Temple and Schur bounds for Fe₃ as a triangle

All 3 sites are Fe³⁺ (s = 5/2). H = Σ J Sᵢ·Sⱼ over 3 bonds (model values, cm⁻¹):
J = 30 on 2–3
J = 26 on 1–3
J = 11 on 1–2
Bound E(S), the lowest energy of total spin S, and find the ground state's spin.

Bounds are rounded outwards (lower ones down, upper ones up), and the squared elements w and the terms of Schur's sum are rounded up. Errors and differences come from the printed numbers.

With S(…) summing spins, H is H₀ = 11 S₁·S₂ + 26 S(1,2)·S₃ plus V = 4 S₂·S₃. If S(1,2) has spin a, H₀ has Kambe's levels ε = −7.5 a(a+1) + 13 S(S+1) − 210. Also 4 S₂·S₃ ≥ −4×(5/2)×(5/2 + 1) = −35.

By Weyl, a sector's nth level is at least its nth ε − 35; ρ is this bound for n = 2. Its first Kambe state has ⟨H⟩ = η ≥ E, where each bond of V adds J × projection factors × the dot product of the groups it joins. V's squared elements w to other states follow from 6j symbols, and only nonzero ones are listed. Temple gives E ≥ η − Σw/(ρ − η) if η < ρ. The Schur complement gives E ≥ L if L < ρ and Σ w/(ε − 35 − L) ≤ η − L.

S = 5/2, 6 multiplets: a = 5 at ε = −321.25, 4 at −246.25, 3 at −186.25, 2 at −141.25, …
  η = −321.25 + 4×(1/2)×(−15) = −351.25, and ρ = −281.25.
  To a = 4 at −246.25: w = 4²×275/144 < 30.56
  Temple: E ≥ −351.25 − 30.56/70 ≥ −351.687.
  Schur: L = −351.684 works, as 30.56/70.434 ≤ 0.4339 ≤ 0.434.

S = 3/2, 4 multiplets: a = 4 at ε = −311.25, 3 at −251.25, 2 at −206.25, 1 at −176.25.
  η = −311.25 + 4×(1/2)×(−25/2) = −336.25, and ρ = −286.25.
  To a = 3 at −251.25: w = 4²×75/28 < 42.86
  Temple: E ≥ −336.25 − 42.86/50 ≥ −337.108.
  Schur: L = −337.093 works, as 42.86/50.843 ≤ 0.843 ≤ 0.843.

Diagonalization certifies −351.61078 ≤ E(5/2) ≤ −351.61077. Errors from that upper end, relative to η − E ≈ −351.25 + 351.61077 = 0.36077, with Schur and Ritz keeping the lowest Kambe states exactly:
  Weyl: ≥ −356.25 (1286%)
  Temple: ≥ −351.687 (21%)
  1 state: ≥ −351.684 (20%), ≤ −351.25 (100%)
  2 states: ≥ −351.61126 (0.14%), ≤ −351.6079 (0.80%)
  3 states: ≥ −351.61078 (<0.01%), ≤ −351.61075 (<0.01%)
Second-order perturbation theory, −351.25 − 30.56/75 ≈ −351.657, is too low by 13% of η − E.

For other spins Weyl gives E(1/2) ≥ −325.25 from a = 3, E(7/2) ≥ −265.25 from a = 5, E(9/2) ≥ −148.25 from a = 5, and no less for the rest. So S = 5/2 is lowest, by between −337.093 + 351.61077 = 14.51777 and −336.25 + 351.61078 = 15.36078 cm⁻¹.